Glauber dynamics of a soft Widom–Rowlinson mixture on the ruby lattice 3.4.6.4

Every site of the ruby lattice 3.4.6.4 (each site has 2 hexagon bonds and 2 triangle bonds) has a particle A or B, or none (0). A configuration's weight has a factor 1/2 per hexagon bond that joins A to B, 0 per triangle bond that joins A to B and 1/2 per particle. At rate 1 each site is redrawn given the rest. Bound the generator's least nonzero decay rate Δ, for all large periodic systems whose sides are multiples of 6 cells.

All bounds and ranges are rounded outwards (lower limits down, upper ones up). The percentage width comes from the printed bounds.

Dobrushin's bound. A one-site difference between two coupled copies heals at rate 1. It spreads to a neighbour no faster than its influence, the total variation by which it changes that neighbour's law. So Δ ≥ 1 − Σ influence. Throughout, outside neighbours are treated as independent, even if shared or adjacent, which only adds cases. A site's law, as one neighbour (the partner) changes, with one row for each value of its odds, up to symmetry:
other neighbours | odds A:0:B without the partner | odds if the partner is A, 0, B | influence
hexagon bond:
hexagon A, triangle AB | 0:1:0 | 0:1:0, 0:1:0, 0:1:0 | 0
hexagon 0, triangle 00 | 1:2:1 | 2:4:1, 1:2:1, 1:4:2 | 1/7
hexagon A, triangle AA | 1:2:0 | 1:2:0, 1:2:0, 1:4:0 | 2/15
hexagon A, triangle 0B | 0:4:1 | 0:8:1, 0:4:1, 0:4:1 | 4/45
hexagon A, triangle 00 | 2:4:1 | 4:8:1, 2:4:1, 1:4:1 | 11/78
triangle bond:
hexagon A0, triangle B | 0:4:1 | 0:1:0, 0:4:1, 0:4:1 | 1/5
hexagon AB, triangle 0 | 1:4:1 | 1:4:0, 1:4:1, 0:4:1 | 1/5
hexagon 00, triangle 0 | 1:2:1 | 1:2:0, 1:2:1, 0:2:1 | 1/3
hexagon AA, triangle A | 1:2:0 | 1:2:0, 1:2:0, 0:1:0 | 1/3
hexagon A0, triangle 0 | 2:4:1 | 1:2:0, 2:4:1, 0:4:1 | 1/3
hexagon AA, triangle B | 0:8:1 | 0:1:0, 0:8:1, 0:8:1 | 1/9
hexagon AA, triangle 0 | 4:8:1 | 1:2:0, 4:8:1, 0:8:1 | 1/3
Here 1 − (2·1/7 + 2·1/3) gives Δ ≥ 1/21.

Pairs. Minus the generator is a sum H of projectors hₓ = 1 − (conditional average over site x), which commute unless adjacent, so H² ≥ H + Σ{h,h′} over bonds. Also {h,h′} ≥ −c(h + h′), with c the two sites' maximal correlation given the rest. The largest distinct values:
bond | their odds without each other | joint weights | c²
hexagon | 1:2:1, 1:2:1 | [[2,4,1], [4,8,4], [1,4,2]] | 1/49
triangle | 1:2:0, 0:2:1 | [[0,1,0], [0,2,1], [0,0,0]] | 1²/(1·3·3·1) = 1/9
So the largest c on each bond equals the largest influence, and this gains nothing on Dobrushin.

The coefficient of h may depend on the other sites, which h leaves alone. An exact check shows {h,h′} + ah + a′h′ ≥ 0 with these a, listed by the site's odds without its partner, for partner A, 0, B (a dash where h vanishes):
hexagon bond: 1:2:0 → 0.075, 0.039, 0.451; 2:4:1 → 0.118, 0.105, 0.232; 1:2:1 → 0.168, 0.126, 0.168; 1:4:0 → −0.048, 0.065, 0.433; 1:4:2 → 0.232, 0.105, 0.118; 0:4:1 → 0.433, 0.065, −0.048; 0:2:1 → 0.451, 0.039, 0.075
triangle bond: 1:2:0 → 0.341, 0.334, –; 4:8:1 → 0.371, 0.309, −0.157; 2:4:1 → 0.407, 0.29, 0.134; 1:4:0 → 0.169, 0.205, –; 1:4:1 → 0.246, 0.195, 0.246; 1:2:1 → 0.443, 0.301, 0.443; 1:4:2 → 0.134, 0.29, 0.407; 1:8:0 → −0.006, 0.145, –; 1:8:4 → −0.157, 0.309, 0.371; 0:8:1 → –, 0.145, −0.006; 0:4:1 → –, 0.205, 0.169; 0:2:1 → –, 0.334, 0.341
Over its bonds, a site's a add up, in some of the tightest cases, to 0.075 + 0.039 + 0.334 + 0.407 = 0.855 amid hexagon A0, triangle A0; 0.105 + 0.168 + 2·0.29 = 0.853 amid hexagon A0, triangle 00; 2·0.039 + 0.334 + 0.443 = 0.855 amid hexagon 00, triangle A0; 2·0.126 + 2·0.301 = 0.854 amid hexagon 00, triangle 00; 2·0.039 + 0.443 + 0.334 = 0.855 amid hexagon 00, triangle 0B; 0.105 + 0.168 + 2·0.29 = 0.853 amid hexagon 0B, triangle 00; 0.039 + 0.075 + 0.407 + 0.334 = 0.855 amid hexagon 0B, triangle 0B. The largest possible sum is 0.855, so Δ ≥ 0.145.

Clusters. A semidefinite program shares the products in H² among the bonds and the connected sets of k sites, so that each set's Σb{h,h′} + Σah is ≥ 0 for every boundary. Then Δ ≥ 1 − Σa, summed over the sets that contain a site.
k | shapes | boundary cases | Δ ≥ (each a constant) | Δ ≥ (each a depends on the neighbours) | unknowns in the latter | seconds
2 | 2 | 113 | 0.0476 | 0.147 | 51 | 0.2
3 | 3 | 984 | 0.218 | 0.291 | 228 | 5
Without the positive products of non-neighbours, k = 3 gives 0.281.

Upper bound. Δ ≤ ⟨H²⟩/⟨H⟩ for any test function. Take Σεₓuₓ, with u = 1, 0, −1 on A, 0, B and ε of one sign. With dₓ = hₓuₓ, the ratio is 1 + 2Σ_bonds Re(ε*ε′)⟨dd′⟩/Σ_sites |ε|²⟨d²⟩. Each average lies between its extremes over all boundary conditions of a surrounding patch:
patch | ⟨d²⟩ | ⟨dd′⟩ hexagon | ⟨dd′⟩ triangle | Δ ≤
8 sites (0.03 s) | 0.279 to 0.326 | −0.0338 to −0.0226 | −0.0822 to −0.0554 | 0.522
10 sites (0.08 s) | 0.284 to 0.314 | −0.0309 to −0.023 | −0.0713 to −0.0571 | 0.490
12 sites (0.3 s) | 0.287 to 0.301 | −0.029 to −0.0238 | −0.0661 to −0.0606 | 0.440
Per cell, the last is 1 + (−12·0.0238 − 12·0.0606)/(6·0.301). So 0.291 ≤ Δ ≤ 0.440, a width of 34% of the upper bound.